Raising a lower bound one operator at a time: 8 electrons in 5 orbitals of formyl fluoride with its C–F bond stretched to 1.85 Å

Formyl fluoride (CHFO, SMILES O=CF), with its C–F bond stretched from 1.34 to 1.85 Å. It lies in the xy plane. Bond lengths in Å: O–C 1.17. We keep 8 electrons in 5 localized RHF/6-31G orbitals, and freeze the other 16. Filled in the mean field: 1 = σ(C–F), 2 = π(O–C), 3 = p(F), 4 = pz(F). Empty: 5 = σ*(O–C–F).

Let a_p and b_p remove an up and a down electron from orbital p, and E_pq = a_p†a_q + b_p†b_q. Then H = Σ h_pq E_pq + ½ Σ (pq|rs) (E_pq E_rs − δ_qr E_ps) is defined by these rounded integrals, with h_pq = h_qp and (pq|rs) = (qp|rs) = (rs|pq). Any others are set to zero. That can drop small repulsion integrals, apart from their mean field, which we add to h. With that and the rounding, this H is only a model of the active space. Energies are in millihartree.
h11 = −4539, h22 = −2739, h33 = −4755, h44 = −4746, h55 = −3173, h12 = −66, h13 = 16, h15 = 803, h23 = −6, h25 = 257, h35 = 3
(11|11) = 711, (11|22) = 272, (11|33) = 681, (11|44) = 679, (11|55) = 513, (22|22) = 699, (22|33) = 218, (22|44) = 217, (22|55) = 422, (33|33) = 886, (33|44) = 796, (33|55) = 437, (44|44) = 881, (44|55) = 437, (55|55) = 553
(12|12) = 14, (13|13) = 41, (14|14) = 41, (15|15) = 157, (25|25) = 92, (34|34) = 44, (35|35) = 14, (45|45) = 14
(11|12) = 16, (11|15) = −141, (11|25) = −83, (22|12) = 2, (22|13) = −7, (22|15) = 73, (22|23) = −2, (22|25) = 132, (22|35) = −3, (33|12) = 38, (33|15) = −209, (33|25) = −67, (44|12) = 38, (44|15) = −207, (44|25) = −67, (55|12) = −20, (55|13) = −2, (55|15) = 27, (55|25) = −51
(12|15) = −39, (12|25) = 17, (13|23) = 4, (13|35) = −21, (14|24) = 4, (14|45) = −21, (15|25) = 2, (23|25) = −2, (23|35) = −3, (24|45) = −3

E₀ is the lowest energy of this finite-basis H for 8 electrons with total spin 0. ⟨H⟩ is linear in the moments γ_pq = ⟨E_pq⟩ and Γ(pq|rs) = ⟨E_pq E_rs⟩ − δ_qr γ_ps, the spin-free one- and two-electron reduced density matrices (RDMs). As H is real, we can take the state to be real, with γ_pq = γ_qp and Γ(pq|rs) = Γ(rs|pq) = Γ(qp|sr). Minimizing ⟨H⟩ over all values of the moments that meet a chosen set of necessary conditions is a semidefinite program, and gives a lower bound (the variational 2-RDM method, or bootstrap).

Our operators are the excitations E_pq, the triplet excitations M_pq = √6 b_p†a_q, the singlet pairs S_pq = b_q a_p + b_p a_q, the triplet pairs T_pq = √6 a_q a_p, the hole pairs S† and T†, and c_p = √2 a_p and c†. The square roots only clear fractions. Averaging a state over all directions of its spin leaves γ and Γ unchanged, so we always do so, for trial states too. Then γ and Γ determine the averages of our operators' products. Normal ordering gives
⟨E_pq†E_rs⟩ = δ_pr γ_qs + Γ(qp|rs)
⟨M_pq†M_rs⟩ = 3δ_pr γ_qs − Γ(qp|rs) − 2Γ(qs|rp)
⟨S_pq†S_rs⟩ = Γ(pr|qs) + Γ(ps|qr)
⟨T_pq†T_rs⟩ = Γ(pr|qs) − Γ(ps|qr)
For holes, add 2δ_pq w_rs + 2δ_rs w_pq − δ_ps w_rq − δ_rq w_ps to each Γ(pq|rs), where w = δ − γ.

The N-representability conditions that we impose are:
- Sum rules, two for the number of electrons and one for the total spin: R = Σ γ_pp − 8, R_pq = Σ_r Γ(pq|rr) − 7γ_pq and V_pq = Σ_r Γ(pr|rq) + 2γ_pq are zero.
- Box bounds: 0 ≤ γ_pp ≤ 2, 0 ≤ Γ(pp|qq) ≤ 4, and any other γ is within ±1 and Γ within ±2.
- ⟨A†A⟩ ≥ 0 for each single operator A above.
- The square O†O has ⟨O†O⟩ ≥ 0 for every real combination O of the operators in a chosen basis, so that their moment matrix ⟨A†B⟩ is positive semidefinite. It has a block for each type of operator, and the constant 1 counts as type E. Complete blocks give the P (S, T), Q (S†, T†) and G (E, M) conditions. With only two holes, Q alone would already be exact.

This H is small enough to diagonalize, so we do that first. To make a trial state, we take the main kets of the exact lowest state, and optimize and round their amplitudes. This trial state, which we don't normalize, gives an upper bound. In its kets, pq creates the singlet pair a_p†b_q† + a_q†b_p†, and pp creates a_p†b_p†.
ψ = 100|11 22 33 44⟩ − 14|22 33 44 55⟩ − 6|11 33 44 55⟩ + 3|15 22 33 44⟩ + |12 33 44 55⟩
Its energy is U ≈ −19236.784, and its correlation energy, counted from its first ket, is 28. The orbitals hold 1.96, 1.99, 2.00, 2.00 and 0.05 electrons. By the gap we mean U minus the lower bound, and by a gain or loss a rise or fall of the lower bound. We also solve with complete blocks beforehand, and use that bound and E₀ to judge our progress and decide when to stop.

We start with the operators that act on a single orbital:
Complete blocks: c, c†
Block E: 1, E11, E22, E33, E44, E55
Block M: M11, M22, M33, M44, M55
Block S: S11, S22, S33, S44, S55
Block S†: S11†, S22†, S33†, S44†, S55†
The bound is then −23665.

At each step we look for single operators or small groups that would rule out the current minimizer, and shortlist them, mainly by cheap estimates that use ψ. We try each candidate by solving again, and keep the one that raises the bound most per operator. Those that we show or work through are picked afterwards: the winner, and a sample that favours large gains and violations. Choices are made before rounding, and ties or very near ties are broken arbitrarily. Gains, losses and computed bounds follow from the rounded gaps, so a very small gain or loss shows as zero. Moments, matrix entries, weights and other diagnostics are each rounded from unrounded values, so they can disagree in the last digits, or show as zero when small. Numbers are computed in floating point unless they are called proved. Proved bounds are rounded outwards, and the windows between them come from the printed numbers, as do percentages. By the minimizer we mean the optimal moments, taken near their analytic centre if they aren't unique.

The dual solution is a certificate: it writes ⟨H⟩ as the bound plus nonnegative terms, such as weighted squares. A term's slack is its value in ψ, so the slacks add up to the gap and show where the bound, or ψ, falls short. In a tight certificate, an operator's square can therefore have a large weight only if the operator nearly annihilates ψ. A certificate's split into squares isn't unique, so squares that we quote in different places can come from different splits. In tables, O combines the new operators, and perhaps some already in the basis, so that its square has a negative average at the minimizer.

Step 1. The gap is 4428. We try 42 candidates, and show 10.
Slack in each block or other part of the certificate, leaving out any that rounds to zero: box bounds 4393, single operators 1, S† 7, c† 27.
Terms with most slack, taking at most one from each block: 387(2 + Γ(15|22)) has 813; 366(2 + Γ(22|25)) has 732.
The off-diagonal moments that lower the minimizer's energy most, relative to ψ, are Γ(15|33) = 2 (0.10 in ψ; coefficient −418 in ⟨H⟩, counting every term with this moment), Γ(15|44) = 2 (0.10 in ψ; coefficient −414 in ⟨H⟩) and Γ(22|25) = −2 (0.00 in ψ; coefficient 264 in ⟨H⟩).
add | O | ⟨O†O⟩ | in ψ | gain
E12, E15 | E12 − E15 − 0.9 E55 | −12 | 0.2 | 2617
E15 | E15 + 0.7 E22 − 0.7 E44 | −5.5 | 0.05 | 2074
E15, E21 | E15 − E21 + E55 | −12 | 0.1 | 2621
E51 | E22 − E44 + E51 | −6.0 | 2.0 | 1815
M12 | M12 + M22 | −12 | 0.1 | 158
M13 | M13 − M33 | −7.5 | 0.12 | 8
M15 | M15 − M22 | −12 | 0.1 | 901
S15 | S15 + S55 | −7.8 | 0.07 | 885
S35 | S35 − 0.6 S22 | −3.3 | 1.5 | 7
S25† | S22† + S25† | −9.2 | 0.01 | 1169
We keep E15, which moves an electron from σ*(O–C–F) to σ(C–F). Since E15 puts an electron into the nearly full σ(C–F), it nearly annihilates ψ, and its square averages to only 0.042 there. The new certificate has E15 in the square of E22 + 0.99 E15 + 0.91 E55 − 2.49 + …, with weight 283.

Step 2. The gap is 2354. We try 40 candidates, and show 8.
Off the diagonal, the energy is lowered most by γ15 = −0.43 (0.05 in ψ; coefficient 1606 in ⟨H⟩), Γ(22|25) = −2 (0.00 in ψ; coefficient 264 in ⟨H⟩) and Γ(11|25) = 2 (0.00 in ψ; coefficient −166 in ⟨H⟩).
The minimizer has Γ(22|25) = −2 (0.00 in ψ; coefficient 264 in ⟨H⟩), γ22 = 1.94, γ25 = 0.29, γ55 = 0.55, Γ(22|22) = 1.93, Γ(22|55) = 0.99 and Γ(25|52) = −0.50. For O = S22† + S25†,
⟨O†O⟩ = [4 − 4γ22 + 2Γ(22|22)] + [2 − γ22 − γ55 + Γ(22|55) + Γ(25|52)] + 2[2Γ(22|25) − 2γ25] = 0.10 + 0.00 − 9.16 = −9.06, against 0.01 in ψ.
Adding S25† would constrain Γ(22|25), Γ(12|15), Γ(25|55), Γ(23|53) and Γ(24|54), whose box-bound terms have slack 753 + 156 + 21 + 12 + 12 = 954. It gains 1147.
Other candidates:
add | O | ⟨O†O⟩ | in ψ | gain
E21 | E21 − 0.7 E22 + 0.7 E44 | −5.6 | 0.01 | 547
E25 | E25 + 0.7 E22 − 0.7 E44 | −5.1 | 0.01 | 1028
E35 | E35 − 0.7 E22 + 0.6 E33 | −3.8 | 0.04 | 13
M21 | M21 − M44 | −12 | <0.1 | 171
M25 | M22 − M25 | −13 | <0.1 | 1171
S15 | S15 + 0.5 S22 − 0.5 S33 | −5.9 | 2.0 | 265
S35† | S22† − S35† | −7.9 | 0.01 | 8
We keep M25, which moves an electron from σ*(O–C–F) to π(O–C) and flips its spin. Since M25 puts an electron into the nearly full π(O–C), it nearly annihilates ψ, and its square averages to only 0.022 there. The new certificate has M25 in the square of M22 − 0.97 M25 − 0.27 M11 + 0.09 M55, with weight 70, and its cross terms with M25 supply −36 of the coefficient −166 of Γ(11|25) in ⟨H⟩.

Step 3. The gap is 1183. We try 40 candidates, and show 12.
Terms with most slack: 78(2 − Γ(12|15)) has 156; 76(2 + Γ(12|25)) has 148.
(a) The minimizer has Γ(23|53) = 2 (0.00 in ψ; coefficient −6 in ⟨H⟩) and Γ(13|33) = −1.67 (0.00 in ψ; coefficient 0 in ⟨H⟩). For A = S23†, B = S25†, C = S33† and D = S13†,
⟨A†A⟩ = 2 − γ22 − γ33 + Γ(22|33) + Γ(23|32) = 0
⟨A†B⟩ = −γ35 + Γ(22|35) + Γ(23|52) = 4.17, ⟨B†B⟩ = 2 − γ22 − γ55 + Γ(22|55) + Γ(25|52) = 0
⟨A†C⟩ = −2γ23 + 2Γ(23|33) = −1.49, ⟨B†C⟩ = 2Γ(23|53) = 4, ⟨C†C⟩ = 4 − 4γ33 + 2Γ(33|33) = 0.08
⟨A†D⟩ = −γ12 + Γ(12|33) + Γ(13|32) = −3.54, ⟨B†D⟩ = Γ(12|35) + Γ(15|32) = 0, ⟨C†D⟩ = −2γ13 + 2Γ(13|33) = −3.03, ⟨D†D⟩ = 2 − γ11 − γ33 + Γ(11|33) + Γ(13|31) = 0
So O = A − B + 0.9C + 0.8D has ⟨O†O⟩ = −28, against 0 in ψ.
Adding S13†, S23† and S25† would constrain Γ(12|15), Γ(12|33), Γ(22|35), Γ(23|53) and 3 more, whose box-bound terms have slack 156 + 104 + 12 + 12 + 28 = 312. They gain 230, and separately they gain 11, 8 and 181.
(b) The minimizer has Γ(12|15) = 2 (0.00 in ψ; coefficient −78 in ⟨H⟩), Γ(12|55) = 2 (−0.01 in ψ; coefficient −40 in ⟨H⟩), γ11 = 1.34, γ55 = 0.72, Γ(12|21) = −1.31, Γ(15|51) = −0.06, Γ(15|55) = −0.95 and Γ(55|55) = 0.72. For O = E21 − 0.8 E15 − 0.6 E55,
⟨O†O⟩ = [γ11 + Γ(12|21)] + 0.64[γ55 + Γ(15|51)] + 0.36[γ55 + Γ(55|55)] − 1.6Γ(12|15) − 1.2Γ(12|55) + 0.96Γ(15|55) = 0.03 + 0.42 + 0.52 − 3.20 − 2.40 − 0.91 = −5.54, against 0.07 in ψ.
Adding E21 would constrain Γ(12|15), Γ(12|55), Γ(12|33), Γ(12|44) and Γ(12|22), whose box-bound terms have slack 156 + 128 + 104 + 104 + 56 = 548. It gains 468.
Gains from other candidates: E12, E21 and E31 → 523; E53 → 13; M12 → 140; M15 → 312; M21 → 171; M32 → 16; S15 → 287; S12† → 108; S15† → 292; T14† and T45† → 47.
We keep E21, which moves an electron from σ(C–F) to π(O–C).

Step 4. The gap is 715. We try 39 candidates, and show 9.
(a) The minimizer has Γ(22|25) = −0.82 (0.00 in ψ; coefficient 264 in ⟨H⟩), Γ(55|55) = 1.16 (0.05 in ψ), γ25 = −0.42 (0.00 in ψ; coefficient 514 in ⟨H⟩), γ22 = 1.59, γ55 = 1.16, Γ(22|22) = 1.20, Γ(22|55) = 1.52, Γ(25|52) = −0.76 and Γ(25|55) = 0. For O = M22 − M52 − M55,
⟨O†O⟩ = [3γ22 − 3Γ(22|22)] + [3γ22 − 2Γ(22|55) − Γ(25|52)] + [3γ55 − 3Γ(55|55)] + 6Γ(22|25) + 2[Γ(22|55) + 2Γ(25|52)] + 2[3γ25 − 3Γ(25|55)] = 1.17 + 2.49 + 0.00 − 4.92 + 0.00 − 2.52 = −3.78, against 5.9 in ψ.
Adding M52 would constrain Γ(11|25), whose box-bound term has slack 8. It gains 26.
(b) The minimizer has Γ(13|33) = −1.58 (0.00 in ψ; coefficient 0 in ⟨H⟩), γ11 = 1.26, γ13 = −0.12, γ33 = 1.98, Γ(11|33) = 2.48, Γ(13|31) = −1.24 and Γ(33|33) = 1.98. For O = M31 − M33,
⟨O†O⟩ = [3γ11 − 2Γ(11|33) − Γ(13|31)] + [3γ33 − 3Γ(33|33)] − 2[3γ13 − 3Γ(13|33)] = 0.06 + 0.00 − 8.76 = −8.70, against 0 in ψ.
Adding M31 would constrain Γ(13|22) and Γ(13|55), whose box-bound terms have slack 28 + 8 = 36. It gains 10. The new minimizer satisfies this square mainly by moving Γ(13|33) from −1.58 to −0.05.
(c) The minimizer has Γ(14|54) = 2 (0.00 in ψ; coefficient −42 in ⟨H⟩), γ44 = 2.00, Γ(11|55) = 0.85, Γ(15|51) = −0.43 and Γ(44|44) = 2.00. For O = S15† − S44†,
⟨O†O⟩ = [2 − γ11 − γ55 + Γ(11|55) + Γ(15|51)] + [4 − 4γ44 + 2Γ(44|44)] − 4Γ(14|54) = 0.00 + 0.00 − 8.00 = −8.00, against less than 0.01 in ψ.
Adding S15† would constrain Γ(13|53), Γ(14|54) and Γ(12|52), whose box-bound terms have slack 84 + 84 + 68 = 236. It gains 311.
Gains from other candidates: E51 → 132; E52 → 80; M15 → 264; M32 → 16; M53 → 9; S15 → 272.
We keep S15†, which puts a singlet pair into σ(C–F) and σ*(O–C–F). The new certificate has S15† in the square of S11† − 0.99 S15† + 0.15 S33† + 0.15 S44† + …, with weight 73, and its cross terms with S15† supply all of the coefficient −282 of Γ(11|15) in ⟨H⟩.

Step 5. The gap is 404. We try 39 candidates, and show 13.
(a) The minimizer has Γ(12|25) = −2 (−0.05 in ψ; coefficient 34 in ⟨H⟩), Γ(11|55) = 1.43 (0.02 in ψ), γ22 = 1.58, γ55 = 1.15, Γ(15|22) = −0.76, Γ(15|51) = −0.60 and Γ(22|22) = 1.17. For O = M15 − M22,
⟨O†O⟩ = [3γ55 − 2Γ(11|55) − Γ(15|51)] + [3γ22 − 3Γ(22|22)] + 2[2Γ(12|25) + Γ(15|22)] = 1.19 + 1.23 − 9.52 = −7.10, against 0.12 in ψ.
Adding M15 would constrain Γ(12|25), Γ(13|35), Γ(14|45) and Γ(15|52), whose box-bound terms have slack 140 + 9 + 9 + 8 = 166. It gains 214.
(b) The minimizer has Γ(12|25) = −2 (−0.05 in ψ; coefficient 34 in ⟨H⟩) and γ55 = 1.15 (0.05 in ψ). For A = T12† and B = T25†,
⟨A†A⟩ = 6 − 3γ11 − 3γ22 + Γ(11|22) − Γ(12|21) = 0
⟨A†B⟩ = 3γ15 + Γ(12|25) − Γ(15|22) = −2.63, ⟨B†B⟩ = 6 − 3γ22 − 3γ55 + Γ(22|55) − Γ(25|52) = 0
So O = A + B has ⟨O†O⟩ = −5.3, against 0 in ψ.
Adding T12† and T25† would constrain Γ(12|25), whose box-bound term has slack 140. They gain 182.
Gains from other candidates: E12 → 22; E25 → 207; E35 → 14; E51 → 63; M12 → 33; M13 → 12; M31 → 13; M51 → 181; S12† → 52; S13† → 13; S35† → 14.
We keep M15, which moves an electron from σ*(O–C–F) to σ(C–F) and flips its spin.

Step 6. The gap is 190.4. We try 35 candidates, and show 8.
(a) The minimizer has Γ(11|13) = −1.77 (0.00 in ψ; coefficient 0 in ⟨H⟩), γ11 = 1.65, Γ(11|11) = 1.36, Γ(11|33) = 3.03 and Γ(13|31) = −1.51. For O = M11 − M31,
⟨O†O⟩ = [3γ11 − 3Γ(11|11)] + [3γ11 − 2Γ(11|33) − Γ(13|31)] + 6Γ(11|13) = 0.87 + 0.40 − 10.62 = −9.35, against 0.01 in ψ.
Adding M31 would constrain Γ(13|22) and Γ(13|55), whose box-bound terms have slack 28 + 8 = 36. It gains 10.0.
(b) The minimizer has Γ(14|24) = −2 (0.00 in ψ; coefficient 8 in ⟨H⟩), γ22 = 1.67, γ44 = 2.00, Γ(11|22) = 2.92, Γ(12|21) = −1.03 and Γ(44|44) = 2.00. For O = S44† + 0.9 S12†,
⟨O†O⟩ = [4 − 4γ44 + 2Γ(44|44)] + 0.81[2 − γ11 − γ22 + Γ(11|22) + Γ(12|21)] + 3.6Γ(14|24) = 0.00 + 0.46 − 7.20 = −6.74, against less than 0.01 in ψ.
Adding S12† would constrain Γ(13|23), Γ(14|24), Γ(11|25) and Γ(15|25), whose box-bound terms have slack 16 + 16 + 8 + 8 = 48. It gains 63.4.
Gains from other candidates: E35 → 12.0; M13 → 9.4; M21 → 27.8; M23, M32 and M35 → 51.8; S12 → 30.7; S25 → 20.0.
We keep S12†, which puts a singlet pair into σ(C–F) and π(O–C).

Step 7. The gap is 127.0. We try 35 candidates, and show 12.
Slack by part: box bounds 96, E 8, M 3, S† 16, c† 4.
(a) The minimizer has Γ(23|53) = 2 (0.00 in ψ; coefficient −6 in ⟨H⟩) and Γ(22|35) = 2 (0.00 in ψ; coefficient −6 in ⟨H⟩). For A = S25†, B = S23† and C = S33†,
⟨A†A⟩ = 2 − γ22 − γ55 + Γ(22|55) + Γ(25|52) = 0
⟨A†B⟩ = −γ35 + Γ(22|35) + Γ(23|52) = 4.21, ⟨B†B⟩ = 2 − γ22 − γ33 + Γ(22|33) + Γ(23|32) = 0.06
⟨A†C⟩ = 2Γ(23|53) = 4, ⟨B†C⟩ = −2γ23 + 2Γ(23|33) = −1.48, ⟨C†C⟩ = 4 − 4γ33 + 2Γ(33|33) = 0.02
So O = A − 0.8B − 0.8C has ⟨O†O⟩ = −15, against 0 in ψ.
Adding S23† and S25† would constrain Γ(13|22), Γ(22|35), Γ(23|53), Γ(24|54) and 2 more, whose box-bound terms have slack 28 + 12 + 12 + 12 + 16 = 80. They gain 65.0, and separately they gain 10.1 and 38.8.
(b) The minimizer has Γ(24|54) = 2 (0.00 in ψ; coefficient −6 in ⟨H⟩), γ22 = 1.68, γ44 = 2.00, γ55 = 0.78, Γ(22|55) = 0.93, Γ(25|52) = −0.47 and Γ(44|44) = 2.00. For O = S25† − S44†,
⟨O†O⟩ = [2 − γ22 − γ55 + Γ(22|55) + Γ(25|52)] + [4 − 4γ44 + 2Γ(44|44)] − 4Γ(24|54) = 0.00 + 0.00 − 8.00 = −8.00, against 0 in ψ.
Adding S25† would constrain Γ(23|53) and Γ(24|54), whose box-bound terms have slack 12 + 12 = 24. It gains 38.8.
Gains from other candidates: E13 → 35.8; E25 → 11.4; E31 → 36.9; E52 → 5.0; M13 → 9.0; M31 → 9.6; M32 → 14.6; S13 → 3.3; S25 → 20.0; S35 → 5.0.
We keep S25†, which puts a singlet pair into π(O–C) and σ*(O–C–F).

Step 8. The gap is 88.2. We try 32 candidates, and show 11.
Terms with most slack: 14(2 − Γ(13|22)) has 28; 6.0(2 − Γ(22|35)) has 12.
(a) The minimizer has Γ(22|35) = 2 (0.00 in ψ; coefficient −6 in ⟨H⟩) and Γ(23|52) = 2 (0.00 in ψ; coefficient −4 in ⟨H⟩). For A = S23† and B = S25†,
⟨A†A⟩ = 2 − γ22 − γ33 + Γ(22|33) + Γ(23|32) = 0
⟨A†B⟩ = −γ35 + Γ(22|35) + Γ(23|52) = 4.22, ⟨B†B⟩ = 2 − γ22 − γ55 + Γ(22|55) + Γ(25|52) = 0.00
So O = A − B has ⟨O†O⟩ = −8.4, against 0 in ψ.
Adding S23† would constrain Γ(13|22), Γ(22|35), Γ(22|23) and Γ(23|52), whose box-bound terms have slack 28 + 12 + 8 + 8 = 56. It gains 26.2.
(b) The minimizer has Γ(13|55) = 2 (0.00 in ψ; coefficient −4 in ⟨H⟩), γ11 = 1.91, γ55 = 0.16, Γ(13|31) = −1.87 and Γ(55|55) = 0.11. For O = E31 − 0.9 E55,
⟨O†O⟩ = [γ11 + Γ(13|31)] + 0.81[γ55 + Γ(55|55)] − 1.8Γ(13|55) = 0.04 + 0.22 − 3.60 = −3.34, against 0.08 in ψ.
Adding E31 would constrain Γ(13|22) and Γ(13|55), whose box-bound terms have slack 28 + 8 = 36. It gains 36.2.
Gains from other candidates: E13 → 35.9; E23 → 8.0; E35 → 11.7; M23 → 26.4; M23, M32 and M52 → 36.7; M32 → 15.8; M35 → 15.9; S13 → 1.1; S23 and S25 → 18.5.
We keep E31, which moves an electron from σ(C–F) to p(F).

Step 9. The gap is 52.0. We try 31 candidates, and show 10.
Slack by part: box bounds 36, E 6, M 1, S† 6, c† 3.
Terms with most slack: 6.0(2 − Γ(22|35)) has 12; 4.0(2 − Γ(22|23)) has 8; 4.0(2 − Γ(23|25)) has 8.
(a) The minimizer has Γ(22|23) = 2 (0.00 in ψ; coefficient −4 in ⟨H⟩), γ22 = 1.98, Γ(22|22) = 1.97, Γ(22|33) = 3.87 and Γ(23|32) = −1.93. For O = M22 + M32,
⟨O†O⟩ = [3γ22 − 3Γ(22|22)] + [3γ22 − 2Γ(22|33) − Γ(23|32)] − 6Γ(22|23) = 0.03 + 0.13 − 12.00 = −11.84, against less than 0.1 in ψ.
Adding M32 would constrain Γ(22|23) and Γ(23|25), whose box-bound terms have slack 8 + 8 = 16. It gains 15.8.
(b) The minimizer has Γ(22|35) = 2 (0.00 in ψ; coefficient −6 in ⟨H⟩), Γ(23|52) = 2 (0.00 in ψ; coefficient −4 in ⟨H⟩), γ33 = 1.96, γ35 = −0.28, γ55 = 0.15, Γ(22|55) = 0.26 and Γ(25|52) = −0.13. For O = M23 + M25,
⟨O†O⟩ = [3γ33 − 2Γ(22|33) − Γ(23|32)] + [3γ55 − 2Γ(22|55) − Γ(25|52)] + 2[3γ35 − 2Γ(22|35) − Γ(23|52)] = 0.07 + 0.06 − 13.68 = −13.55, against less than 0.1 in ψ.
Adding M23 would constrain Γ(22|35), Γ(22|23) and Γ(23|52), whose box-bound terms have slack 12 + 8 + 8 = 28. It gains 26.2.
(c) The minimizer has Γ(22|35) = 2 (0.00 in ψ; coefficient −6 in ⟨H⟩) and Γ(23|52) = 2 (0.00 in ψ; coefficient −4 in ⟨H⟩). For A = S23† and B = S25†,
⟨A†A⟩ = 2 − γ22 − γ33 + Γ(22|33) + Γ(23|32) = 0
⟨A†B⟩ = −γ35 + Γ(22|35) + Γ(23|52) = 4.28, ⟨B†B⟩ = 2 − γ22 − γ55 + Γ(22|55) + Γ(25|52) = 0.01
So O = A − B has ⟨O†O⟩ = −8.6, against 0 in ψ.
Adding S23† would constrain Γ(22|35), Γ(22|23) and Γ(23|52), whose box-bound terms have slack 12 + 8 + 8 = 28. It gains 25.3.
Gains from other candidates: E32 → 7.8; E32, E35 and E53 → 19.5; E35 → 11.8; E53 → 10.2; M23, M32 and M52 → 36.6; S23 and S25 → 18.5; T23† and T25† → 1.4.
We keep M23, which moves an electron from p(F) to π(O–C) and flips its spin. The new certificate has M23 in the square of M23 + 0.93 M25 + 0.41 M22, with weight 1.6, and its cross terms with M23 supply all of the coefficient −6 of Γ(22|35) in ⟨H⟩.

Step 10. The gap is 25.75. We try 29 candidates, and show 7.
Terms with most slack: 4.0(2 − Γ(23|25)) has 8; the square of S11† + 0.62 S22† + 0.29 S55† − 0.2 S12† + … with weight 107 has 6; the square of E22 + 0.85 E55 + 0.83 E11 − 3.68 + … with weight 379 has 6.
add | O | ⟨O†O⟩ | in ψ | gain
E35 | E35 − 0.8 E44 + 0.7 E22 | −2.6 | 0.05 | 2.22
E51 | E31 + 0.5 E51 | −0.74 | 0.49 | 11.72
M32 | M25 + M32 | −12 | <0.1 | 8.09
M52 | M23 + 0.6 M52 | −5.1 | 2.1 | 9.46
S15 | S15 + S55 + 0.2 S11 | −0.091 | 0.054 | 1.22
S35† | S22† − S35† | −7.9 | 0.01 | 8.05
T23†, T25† | T23† + T25† | −6.7 | 0 | 2.24
We keep E51, which moves an electron from σ(C–F) to σ*(O–C–F). The new certificate has E51 in the square of E15 + 0.98 E55 + 0.15 E51 − 3.87 + …, with weight 220, and its cross terms with E51 supply 68 of the coefficient 157 of Γ(15|15) in ⟨H⟩.

Step 11. The gap is 14.03. We try 29 candidates, and show 9.
Slack by part: box bounds 10.0, E 0.3, M 0.5, S† 1.3, c† 1.9.
Terms with most slack: 4.0(2 − Γ(23|25)) has 8.0; 1.0(2 − Γ(23|52)) has 2.0; the square of c2† − 0.57 c1† − 0.03 c5† + … with weight 115 has 1.8.
(a) The minimizer has Γ(23|25) = 2 (0.00 in ψ; coefficient −4 in ⟨H⟩), γ22 = 1.98, γ33 = 2.00, Γ(22|33) = 3.96, Γ(22|55) = 0.10, Γ(23|32) = −1.98 and Γ(25|52) = −0.05. For O = M23 + 0.6 M52,
⟨O†O⟩ = [3γ33 − 2Γ(22|33) − Γ(23|32)] + 0.36[3γ22 − 2Γ(22|55) − Γ(25|52)] − 3.6Γ(23|25) = 0.06 + 2.08 − 7.20 = −5.06, against 2.1 in ψ.
Adding M52 would constrain Γ(23|25), whose box-bound term has slack 8.0. It gains 9.62.
(b) The minimizer has Γ(23|52) = 2 (0.00 in ψ; coefficient −4 in ⟨H⟩), Γ(22|22) = 1.98, Γ(22|35) = −0.87, Γ(33|55) = 0.13 and Γ(35|53) = −0.06. For O = M22 + 0.4 M53,
⟨O†O⟩ = [3γ22 − 3Γ(22|22)] + 0.16[3γ33 − 2Γ(33|55) − Γ(35|53)] − 0.8[Γ(22|35) + 2Γ(23|52)] = 0.00 + 0.93 − 2.50 = −1.57, against 0.94 in ψ.
Adding M53 would constrain Γ(23|52), whose box-bound term has slack 2.0. It gains 2.02.
(c) The minimizer has γ55 = 0.07. For O = M25 + M32,
⟨O†O⟩ = [3γ55 − 2Γ(22|55) − Γ(25|52)] + [3γ22 − 2Γ(22|33) − Γ(23|32)] − 6Γ(23|25) = 0.06 + 0.00 − 12.00 = −11.94, against less than 0.1 in ψ.
Adding M32 would constrain Γ(23|25), whose box-bound term has slack 8.0. It gains 8.11.
Gains from other candidates: E25 and E32 → 8.92; M13 → 0.00; M35 → 2.09; S23† → 2.14; S35† → 8.13; T23 and T25 → 1.27.
We keep M52, which moves an electron from π(O–C) to σ*(O–C–F) and flips its spin. To see why M25 and M52 go together, note that M25|11 33 44 55⟩ = −M52|11 22 33 44⟩. These kets have amplitudes −6 and 100 in ψ, so they cancel in M25 − 0.06 M52. Its square averages to 0.00060 in ψ, against 0.022 for M25 alone. The new certificate has M52 in the square of M25 − 0.22 M15 − 0.08 M52 − 0.06 M23 + …, with weight 137, and its cross terms with M52 supply all of the coefficient −4 of Γ(23|25) in ⟨H⟩.

Step 12. The gap is 4.41. We try 25 candidates, and show 10.
Terms with most slack: 1.0(2 − Γ(23|52)) has 2.0; the square of M25 − 0.23 M15 − 0.2 M23 − 0.09 M52 + … with weight 90 has 1.0; the square of S33† + S44† − 0.8 S25† − 0.34 S12† + … with weight 40 has 0.5.
(a) The minimizer has Γ(23|52) = 2 (0.00 in ψ; coefficient −4 in ⟨H⟩), Γ(22|35) = −0.88 (0.00 in ψ; coefficient −6 in ⟨H⟩), Γ(22|33) = 3.97, Γ(22|55) = 0.09, Γ(23|32) = −1.98 and Γ(25|52) = −0.05. For O = T25 + 0.4 T23,
⟨O†O⟩ = [Γ(22|55) − Γ(25|52)] + 0.16[Γ(22|33) − Γ(23|32)] + 0.8[Γ(22|35) − Γ(23|52)] = 0.14 + 0.95 − 2.30 = −1.21, against 1.1 in ψ.
Adding T23 and T25 would constrain Γ(23|52), whose box-bound term has slack 2.00. They gain 1.31.
(b) The minimizer has Γ(23|52) = 2 (0.00 in ψ; coefficient −4 in ⟨H⟩). For A = S23† and B = S25†,
⟨A†A⟩ = 2 − γ22 − γ33 + Γ(22|33) + Γ(23|32) = 0.00
⟨A†B⟩ = −γ35 + Γ(22|35) + Γ(23|52) = 1.05, ⟨B†B⟩ = 2 − γ22 − γ55 + Γ(22|55) + Γ(25|52) = 0.00
So O = A − B has ⟨O†O⟩ = −2.1, against 0 in ψ.
Adding S23† would constrain Γ(23|52), whose box-bound term has slack 2.00. It gains 2.13.
(c) The minimizer has γ22 = 1.99, γ33 = 2.00, Γ(22|22) = 1.98, Γ(33|55) = 0.11 and Γ(35|53) = −0.06. For O = M22 + 0.4 M53,
⟨O†O⟩ = [3γ22 − 3Γ(22|22)] + 0.16[3γ33 − 2Γ(33|55) − Γ(35|53)] − 0.8[Γ(22|35) + 2Γ(23|52)] = 0.03 + 0.93 − 2.50 = −1.54, against 0.94 in ψ.
Adding M53 would constrain Γ(23|52), whose box-bound term has slack 2.00. It gains 1.95.
Gains from other candidates: M13 → 0.00; M32 → 0.77; M35 → 2.08; S13† → 0.03; S35† → 0.78; T23† and T25† → 2.06; T34† and T45† → 0.81.
We keep S23†, which puts a singlet pair into π(O–C) and p(F).

If a square averages to −v at the minimizer, forcing it up to zero should raise the bound by about kv²/2, where k is its stiffness. A new operator often gains more than that, since it allows other squares too. One extra solve gives the stiffness of every square: 1/k = gᵀ(∇²Φ)⁻¹g, where g is the gradient of that average with respect to the independent moments, and Φ = −μ Σ log det is the interior-point solver's barrier, summed over the blocks and scalar inequalities, at the central path's point with μ = gap/200. These estimates can be a poor guide, so we leave them out at steps where box bounds account for much of the gap, and out of a step's table, or its set of worked examples, if that has an estimate far above the gap.

Step 13. The gap is 2.283. We try 25 candidates, and show 12.
Slack by part: E 0.41, M 1.28, S† 0.52, c† 0.07.
Terms with most slack: the square of M25 − 0.23 M15 − 0.19 M23 − 0.09 M52 + … with weight 93 has 1.0; the square of S33† + S44† − 0.75 S25† − 0.34 S12† + … with weight 42 has 0.5; the square of E15 + 0.91 E55 + 0.88 E22 − 3.57 + … with weight 243 has 0.37.
(a) The minimizer has Γ(22|35) = 0.16 (0.00 in ψ; coefficient −6 in ⟨H⟩). For A = E35, B = E22 and C = E33,
⟨A†A⟩ = γ55 + Γ(35|53) = 0.002
⟨A†B⟩ = Γ(22|35) = 0.160, ⟨B†B⟩ = γ22 + Γ(22|22) = 3.97
⟨A†C⟩ = γ35 + Γ(33|35) = 0.090, ⟨B†C⟩ = Γ(22|33) = 3.97, ⟨C†C⟩ = γ33 + Γ(33|33) = 3.99
So O = A − 0.6B + 0.6C has ⟨O†O⟩ = −0.075, against 0.0051 in ψ.
Adding E35 would give the enlarged matrix the lowest eigenvalue −0.053, whose eigenvector's square has stiffness 0.011, which suggests a gain of less than 0.001. It gains 0.341.
(b) The minimizer has γ35 = 0.063 (0.00 in ψ; coefficient 6 in ⟨H⟩), γ33 = 1.998, γ55 = 0.059, Γ(13|31) = −1.955, Γ(13|51) = 0.003 and Γ(15|51) = −0.012. For O = E13 − E15,
⟨O†O⟩ = [γ33 + Γ(13|31)] + [γ55 + Γ(15|51)] − 2[γ35 + Γ(13|51)] = 0.043 + 0.047 − 0.132 = −0.042, against 0.082 in ψ.
Adding E13 would give eigenvalue −0.047 and stiffness 18, so we expect 0.020. It gains 0.069.
(c) The minimizer has Γ(13|32) = 0.04 (0.00 in ψ; coefficient 8 in ⟨H⟩) and Γ(14|42) = 0.04 (0.00 in ψ; coefficient 8 in ⟨H⟩). For A = M33, B = M44 and C = M12,
⟨A†A⟩ = 3γ33 − 3Γ(33|33) = 0.003
⟨A†B⟩ = −Γ(33|44) − 2Γ(34|43) = 0, ⟨B†B⟩ = 3γ44 − 3Γ(44|44) = 0
⟨A†C⟩ = −Γ(12|33) − 2Γ(13|32) = −0.051, ⟨B†C⟩ = −Γ(12|44) − 2Γ(14|42) = −0.046, ⟨C†C⟩ = 3γ22 − 2Γ(11|22) − Γ(12|21) = 0.13
So O = A + B + 0.6C has ⟨O†O⟩ = −0.067, against 0.043 in ψ.
Adding M12 would give eigenvalue −0.048 and stiffness 0.040, so we expect less than 0.001. It gains 0.696.
Gains from other candidates: E32 → 0.000; M31 → 0.043; M32 → 0.675; M35 → 0.228; M51 → 0.553; S35† → 0.612; T12† and T23† → 0.033; T15† and T25† → 0.835; T23† and T25† → 0.368.
We keep M12, which moves an electron from π(O–C) to σ(C–F) and flips its spin.

Step 14. The gap is 1.587. We try 23 candidates, and show 6.
Slack by part: E 0.18, M 0.71, S† 0.63, c† 0.07.
add | lowest eigenvector of the enlarged matrix | eigenvalue −v | eigenvector's square in ψ | k | kv²/2 | gain
E13 | 0.8 E15 − 0.6 E13 + 0.1 E51 + 0.08 E31 + … | −0.045 | 0.015 | 18 | 0.018 | 0.065
E25, E32 | 0.7 E32 − 0.7 E25 + 0.03 E21 + … | −0.14 | 0.004 | 6.9 | 0.068 | 0.601
M32 | 0.7 M32 + 0.7 M25 + 0.05 M23 + … | −0.43 | 0.003 | 0.63 | 0.058 | 0.650
M35 | 0.7 M35 + 0.4 M11 − 0.4 M33 + 0.3 M55 + … | −0.18 | <0.001 | 0.00085 | <0.001 | 0.381
S35† | 0.7 S35† − 0.7 S22† + 0.2 S33† − 0.04 S15† + … | −0.30 | <0.001 | 0.023 | 0.001 | 0.605
T13†, T15† | 0.7 T13† + 0.7 T15† | −0.076 | 0 | 0.0064 | <0.001 | 0.000
We keep M32, which moves an electron from π(O–C) to p(F) and flips its spin. The new certificate has M32 in the square of M32 + 0.3 M23 + 0.12 M22 + 0.03 M25 + …, with weight 18, and its cross terms with M32 supply −3.5 of the coefficient −4 of Γ(23|25) in ⟨H⟩.

Steps 15 and 16, showing only what we keep:
step | gap | add | O | ⟨O†O⟩ | in ψ | gain
15 | 0.937 | M51 | M15 + 0.6 M32 − 0.6 M55 − 0.12 M51 | −0.013 | 0.0006 | 0.125
16 | 0.812 | M21 | M32 − 0.6 M21 | −0.021 | 0.0076 | 0.272

With 16 operators added, the bound is −19237.324 and the gap is 0.540. We stop here, because little is left to gain in this way.

To judge what completing one block would gain, we can add up kv²/2 over the negative eigenvectors that it would have at the last minimizer:
block | lowest eigenvalue | Σ kv²/2 | gain
E | −0.018 | <0.001 | 0.173
M | −0.074 | <0.001 | 0.120
S | −0.0025 | <0.001 | 0.000
S† | −0.033 | <0.001 | 0.113
T | 0.027 | 0 | 0.000
T† | −0.021 | <0.001 | 0.189
Completing every block, which gives all of P, Q and G, would leave a gap of 0.329. Adding the T1 and T2 conditions as well, ⟨O†O + OO†⟩ ≥ 0 for every cubic O, would leave 0.329.

To see which of the first 15 choices still matter, we take each out of the final basis in turn:
operators | gain when added | loss if removed now
E15 | 2074 | 51.6
M25 | 1171 | 0.796
E21 | 468 | 0.002
S15† | 311 | 168.0
M15 | 214 | 0.443
S12† | 63.4 | 32.2
S25† | 38.8 | 26.22
E31 | 36.2 | 8.04
M23 | 26.2 | 0.338
E51 | 11.72 | 2.88
M52 | 9.62 | 0.366
S23† | 2.13 | 2.026
M12 | 0.696 | 0.137
M32 | 0.650 | 0.653
M51 | 0.125 | 0.372

For a proof in whole numbers, we take the conditions that we chose, and leave out operators or split blocks wherever that loses little. We then search for whole numbers near their sum-of-squares certificate for 400⟨H⟩, by lattice reduction and simulated annealing, having found nothing good enough for 40⟨H⟩ or 100⟨H⟩. Each Gram matrix Z below is given by its lower triangle. It is positive semidefinite, since in Gaussian elimination every pivot is positive, and so Σ Z_AB ⟨A†B⟩ ≥ 0.

1: 648793
E15: −206627 66359
E22: −170200 54140 44801
E55: −163506 52234 42876 41255
E11: −148788 47613 38937 37565 34252
E31: 5045 0 −2502 −800 0 11730
E51: −28621 9191 7499 7235 6595 0 1273
E33: 1648 −703 −489 −471 −419 0 −97 108
Pivots: 648793, 553, 144, 2.1, 0.73, 63, 0.006, 0.001

M25: 39376
M15: 9294 29450
M21: −26768 1225 25914
M22: −7617 10298 1186 16573
M55: −2748 −15651 −8487 2021 15319
M32: 247 4 −321 1067 726 14675
M11: 9819 7574 −10110 6839 1824 537 7752
M12: −9830 770 10636 −784 −4435 −253 −4546 4512
M23: 267 7 551 −901 −726 2332 −537 321 479
M51: −1348 −3467 40 −1131 1832 −7 −938 −23 −4 410
M52: −3150 −1404 2074 175 462 133 −1009 774 20 184 272
Pivots: 39376, 27256, 5629, 162, 12, 5431, 33, 0.02, 0.12, 0.005, 0.0002

S44†: 76999
S33†: 4400 54429
S22†: 0 3498 40061
S11†: 4100 4100 17354 36775
S25†: −600 −600 29237 −5997 36607
S15†: −4200 −4200 −8234 250 −17166 27500
S12†: 800 800 −7397 −27184 7540 4030 23294
S55†: 1400 1400 4475 5904 371 537 −3728 1097
S23†: 0 0 −151 0 −400 0 298 0 404
Pivots: 76999, 54178, 39835, 28937, 3264, 1568, 100, 0.0005, 37

Single squares, with |O|² = O†O: 22545|S45†|² + 122793|S34†|² + 104072|S14†|² + 76010|S13†|² + 62890|T25†|² + 7795|T23†|² + 18321|T15†|² + 6213|T13†|²
Sum rules: −598232 R + 81445 R11 + 30400 R12 − 165600 R15 + 717 R22 − 53600 R25 + 109570 R33 + 86083 R44 + 66172 R55 − 23791 V11 + 3200 V12 − 16800 V15 + 63879 V22 − 2400 V25 − 41336 V33 − 63881 V44 + 46936 V55
Subtract the averages of all these from 400⟨H⟩. For example, these coefficients of 400⟨H⟩ split as follows:
γ15: 642400 = −360800 (E) − 104172 (M) − 18228 (S†) + 1125600 (sum rules)
Γ(13|31): 16400 = 11730 (E) + 69797 (single squares) − 65127 (sum rules)
Γ(14|41): 16400 = 104072 (single squares) − 87672 (sum rules)
Γ(15|15): 62800 = 18382 (E) + 20802 (M) + 23616 (S†)
Γ(15|33): −167200 = −1600 (E) − 165600 (sum rules)
Γ(34|43): 17600 = 122793 (single squares) − 105217 (sum rules) + 24 (remainder)
The remainder is −7669857 + 2γ23 + 2γ25 − 2γ35 − 12419γ44 + 2Γ(23|25) + 2Γ(23|32) + 2Γ(24|42) − 46Γ(33|44) + 24Γ(34|43), which by the box bounds is at least −7694945.
So E₀ ≥ −7694945/400. The computed bound was −19237.324, so this shorter proof gives up 0.039.

With the trial state, we have proved −19237.363 ≤ E₀ ≤ −19236.783, a window of 0.580, or 2.1% of ψ's correlation energy. Our earlier diagonalization gave E₀ ≈ −19237.113, so the lower bound is off by 0.250 and the upper by 0.330.